28 strictly correlated electrons in a Gaussian dot with a power-law core

In the continuous plane, 28 electrons have a density ρ that is the sum of a part ∝ (1 + r²/4)⁻⁵, holding 2, and a part ∝ exp(−r²/4), holding 26. Pairs at distance d repel with w = 1/d. V is the least mean repulsion of any plan, a joint distribution of the 28 positions with density ρ.

Bounds on V and on integrals are rounded outwards (lower ones down, upper ones up), and percentages come from the printed numbers unless stated otherwise. The tangent's constant term is rounded down.

For a closed-form bound, project each position stereographically to a unit vector X in three dimensions, with r = 1.3 on the equator. Then 1/d = cc′/|X − X′| for c² = 2.6/(1.69 + r²). By its tangent in |X − X′|² near 1.45², 1/|X − X′| is at least 0.7064 + 0.328 X·X′. The pair sums are squares of Σc and ΣcX less self-terms, and a mean square is at least the squared mean. With ∫ρc ≥ 22.28, ∫ρc² ≤ 19.23 and |∫ρcX| ≥ 0.72, this gives V ≥ ½[0.7064(22.28² − 19.23) + 0.328(0.72² − 19.23)] ≥ 165.

Upper bounds. The mean number N(r) within r is 1, 2, … at r = 0.348, 0.499, 0.620, 0.727, 0.825, 0.917, 1.01, 1.09, 1.18, 1.26, 1.34, 1.43, 1.51, 1.60, 1.69, 1.78, 1.87, 1.97, 2.07, 2.18, 2.30, 2.43, 2.57, 2.74, 2.94, 3.21, 3.61. Cut ρ into 2800 thin annuli of equal weight, deal them into 100 equally likely configurations, optimize each one's angles and rotate it at random. Placing electrons at N(r) = t, 1 + t, 2 + t, … for 0 < t < 1 gives V ≤ 198.675, the zigzag t, 2 − t, 2 + t, 4 − t, 4 + t, … gives 198.505, and annealing the deal gives 198.318 (22 s).

Lower bounds. Suppose w ≥ g = u(r) + u(r′) + Σ_{l≤L} K_l(r, r′) cos lθ at all radii and mutual angles θ, where each kernel K_l is positive semidefinite. Summed over all pairs and self-pairs, its term is a sum of squared multipole moments, which average at least those of ρ (zero for l > 0). So V ≥ 27∫ρu + ½∬ρρK₀ − ½Σ∫ρK_l(r, r). A semidefinite program finds g in 22 radial splines, and interval arithmetic checks it everywhere, lowering it slightly where needed. Gaps to the best plan are relative to its repulsion:
L | unknowns | V ≥ | gap | time | g at r = r′ = 1.6
0 | 253 | 130.663 | 34% | 5 s | 0.312
1 | 506 | 168.828 | 15% | 11 s | 0.441 + 0.203 cos θ
2 | 759 | 184.188 | 7.1% | 10 s | 0.519 + 0.316 cos θ + 0.109 cos 2θ
3 | 1012 | 191.352 | 3.5% | 12 s | 0.572 + 0.398 cos θ + 0.176 cos 2θ + 0.067 cos 3θ
4 | 1265 | 194.910 | 1.7% | 21 s | 0.611 + 0.457 cos θ + 0.228 cos 2θ + 0.109 cos 3θ + 0.040 cos 4θ
6 | 1771 | 197.546 | 0.39% | 31 s | 0.659 + 0.536 cos θ + 0.293 cos 2θ + 0.164 cos 3θ + 0.087 cos 4θ + 0.040 cos 5θ + 0.013 cos 6θ
8 | 2277 | 198.090 | 0.11% | 44 s | 0.684 + 0.579 cos θ + 0.330 cos 2θ + 0.196 cos 3θ + 0.114 cos 4θ + 0.062 cos 5θ + 0.031 cos 6θ + 0.013 cos 7θ + 0.004 cos 8θ
12 | 3289 | 198.146 | 0.087% | 98 s | 0.689 + 0.588 cos θ + 0.338 cos 2θ + 0.203 cos 3θ + 0.120 cos 4θ + 0.068 cos 5θ + 0.036 cos 6θ + 0.017 cos 7θ + 0.007 cos 8θ + 0.002 cos 9θ
Terms of g under 0.0005 in size are left out.

So 198.146 ≤ V ≤ 198.318. What follows is uncertified. In the best plan, multipole fluctuations account for 3% of the unrounded gap (l = 0), 4% (l = 1), 3% (l = 2), 2% (l = 3) and 3% (l = 4). The rest is any other l, w − g on the plan's pairs, and discretization.

The bound's derivative approximates the Kantorovich potential v = δV/δρ; a trap −v would balance the repulsion. The last three columns are averages over the best plan, for an electron at r and for the count within r:
r | N(r) | ρ | v − v(4.4) | r² × outward force | distance to nearest neighbour | count's variance
0.15 | 0.19 | 2.7 | 15.2 | 0.03 | 0.62 | 0.2
0.27 | 0.61 | 2.6 | 15.0 | 0.14 | 0.63 | 0.2
0.68 | 3.55 | 2.2 | 13.8 | 1.86 | 0.66 | 0.3
0.97 | 6.59 | 1.9 | 12.4 | 4.65 | 0.70 | 0.3
1.2 | 9.28 | 1.6 | 11.2 | 7.62 | 0.74 | 0.8
1.5 | 12.85 | 1.2 | 9.61 | 12.32 | 0.81 | 0.7
1.7 | 15.15 | 1.0 | 8.54 | 15.37 | 0.86 | 0.9
2 | 18.31 | 0.78 | 7.01 | 19.58 | 0.98 | 1.3
2.4 | 21.78 | 0.50 | 5.18 | 24.29 | 1.2 | 0.9
2.8 | 24.31 | 0.29 | 3.66 | 26.73 | 1.3 | 1.1
3.9 | 27.42 | 0.046 | 0.836 | 28.54 | 2.0 | 0.3
4.4 | 27.79 | 0.016 | 0 | 28.64 | 2.4 | 0.2

How closely the rounded series for g follow w at r = r′ = 1.6 (rounded and not yet lowered, they can slightly exceed it):
θ | w | L = 1 | L = 2 | L = 4 | L = 12
15° | 2.394 | 0.637 | 0.919 | 1.347 | 1.762
30° | 1.207 | 0.617 | 0.847 | 1.101 | 1.194
45° | 0.817 | 0.585 | 0.742 | 0.817 | 0.814
60° | 0.625 | 0.543 | 0.623 | 0.597 | 0.624
75° | 0.513 | 0.494 | 0.506 | 0.475 | 0.512
90° | 0.442 | 0.441 | 0.410 | 0.423 | 0.442
105° | 0.394 | 0.388 | 0.343 | 0.392 | 0.393
120° | 0.361 | 0.340 | 0.307 | 0.358 | 0.361
150° | 0.324 | 0.265 | 0.300 | 0.309 | 0.323
180° | 0.312 | 0.238 | 0.312 | 0.313 | 0.312

Each program's dual is a relaxed pair distribution. In any plan 28 + 2⟨Σ_{i<j} cos lθ⟩ is a mean square, but these distributions need to keep it nonnegative only for l ≤ L:
l | L = 1 | L = 2 | L = 4 | L = 12 | plan
1 | 0.2 | 0.1 | 0.3 | 0.1 | 0.1
2 | −717 | 1.7 | 0.8 | 1.0 | 1.0
3 | 107 | −694 | 2.0 | 3 | 2.1
4 | 751 | 131 | 7 | 0.9 | 1.9
5 | −99 | 80 | −601 | 8 | 12
6 | −660 | 693 | 160 | 13 | 6